⁴⁴Ca in the f7/2–p3/2–p1/2–f5/2 shell model with a surface delta force, spin 4

⁴⁴Ca is modelled as four neutrons outside an inert ⁴⁰Ca core, in the finite basis of the orbits 0f7/2, 1p3/2, 1p1/2 and 0f5/2 at ε = 0, 2.1, 4 and 6.5 MeV. They interact only through the surface delta force −4πA δ(Ω₁₂), with all radial integrals set to 1 and A = 0.4 MeV. Bound E, the lowest of the 99 levels with spin I = 4.

Bounds are rounded outwards (lower ones down, upper ones up). Gaps come from the printed numbers, and each set of other percentages is rounded to sum to 100%, counting any unlisted rest.

Some diagonal elements of the interaction V, in MeV:
f7/2–f7/2, J = 0, 2, 4, 6: −1.60, −0.38, −0.19, −0.09
f7/2–p3/2, J = 2…5: −0.82, 0, −0.25, 0
f7/2–p1/2, J = 3, 4: 0, −0.36
p3/2–p3/2, J = 0, 2: −0.80, −0.16
p3/2–p1/2, J = 1, 2: 0, −0.32
p1/2–p1/2, J = 0: −0.40
Between J = 0 pairs in f7/2, p3/2, p1/2, f5/2, V ≈ [−1.60, −1.13, −0.80, −1.39; −1.13, −0.80, −0.57, −0.98; −0.80, −0.57, −0.40, −0.69; −1.39, −0.98, −0.69, −1.20].

Average over all determinants of (f7/2)⁴. Pair counts times means of the unrounded V are 6·(−0.229) for f7/2–f7/2. With Σε = 0, this centroid, taken without regard to spin, is −1.37.

H is the sum over 6 pairs of V + (ε₁ + ε₂)/3, whose lowest eigenvalues are at least −2.812 (J = 0), −1.439 (J = 2), −0.516 (J = 4) and −0.124 (J = 6). So E ≥ 6·(−2.812) ≥ −16.88. By Yang's bound one pair state holds at most 4·18/(2·20) = 9/5 pairs, so filling the multiplets gives E ≥ (9/5)·(−2.812) + (21/5)·(−1.439) ≥ −11.11.

Minimizing ⟨H⟩ over two-body density matrices that obey necessary conditions gives a lower bound. Coupled to good angular momentum, the matrix has 94 entries, with ⟨I²⟩ = 20 (which fixes the spin only on average). D, Q and G require ⟨O†O⟩ ≥ 0 for O = aa, a†a† and a†a, and T1 and T2 require ⟨O†O + OO†⟩ ≥ 0 for a†a†a† and a†a†a, in blocks labelled by the rank of O. Where a row's optimum clearly violates a block not yet imposed, one is named.
conditions | blocks, largest size | E ≥ | gap | violated eigenvalue | time
D | 7, 8 | −8.53 | 156% | G(3): −0.42 | 30 ms
DQ | 14, 8 | −8.53 | 156% | G(3): −0.42 | 60 ms
DG | 15, 13 | −3.68 | 35% | T2(3/2): −0.089 | 0.1 s
DQG | 22, 13 | −3.68 | 35% | T2(3/2): −0.089 | 0.1 s
+T1 | 31, 28 | −3.67 | 35% | T2(3/2): −0.073 | 0.3 s
+T2 | 41, 89 | −3.44 | 29% | – | 2 s
From above, diagonalization (298 states, 20 ms) gives −2.29. So −3.44 ≤ E ≤ −2.29 MeV, with the lower bound from the +T2 row, whose own certificate isn't printed. Gaps to that upper bound are shares of 4.00 MeV, the depth of V's lowest eigenvalue.

In the trial state, the DQG certificate's squares make up its gap of 1.39 MeV (G 98%, D 2%). Of its 8 G blocks, these matter most. Listed, from unrounded values, are the lowest eigenvalue at the DQ optimum, the MeV lost if the block is dropped, its squares' value in the trial state, and the main transitions in its leading square.
block | eigenvalue | loss | value | transitions
(3) | −0.42 | 0.98 | 0.90 | 20% f5/2→f7/2, 14% p1/2→f7/2, 14% f5/2→p1/2
(5) | −0.17 | 0.33 | 0.27 | 40% f5/2→f7/2, 25% p3/2→f7/2, 22% f7/2→f7/2
(1) | −0.25 | 0.24 | 0.07 | 46% f5/2→p3/2, 27% f5/2→f7/2, 8% p3/2→f5/2
(2) | −0.19 | 0.055 | 0.08 | 40% f5/2→p3/2, 15% p1/2→p3/2, 13% f5/2→p1/2

The orbits' occupations (uncertified), and the number of pairs in the fullest J = 0 state:
optimum | f7/2 | p3/2 | p1/2 | f5/2 | pairs
DQ | 3.13 | 0.50 | 0.15 | 0.21 | 2.99
DQG | 3.70 | 0.21 | 0.04 | 0.05 | 1.32
+T1 | 3.68 | 0.22 | 0.04 | 0.06 | 1.29
+T2 | 3.75 | 0.18 | 0.03 | 0.04 | 1.13
diagonalization | 3.83 | 0.12 | 0.02 | 0.02 | 0.49

The lowest level of each of these spins, with the same H, has these two lower bounds and upper bound:
I | DQG | +T2 | E ≤
0 | −4.18 | −4.13 | −4.12
2 | −4.04 | −3.95 | −2.73
4 | −3.68 | −3.44 | −2.29
6 | −3.08 | −2.55 | −2.11
8 | −2.07 | −1.14 | −0.98
10 | 1.41 | 5.01 | 5.02
Above the I = 0 level, I = 2 lies at 0.17 to 1.40, I = 4 lies at 0.68 to 1.84 and I = 6 lies at 1.57 to 2.02 MeV, and I = 8 and 10 lie above it too. A mixture of the I = 0 and 8 trial states has the same ⟨I²⟩ as I = 4 and an energy of at most −3.24, so no further positivity condition could lift that spin's bound above that energy.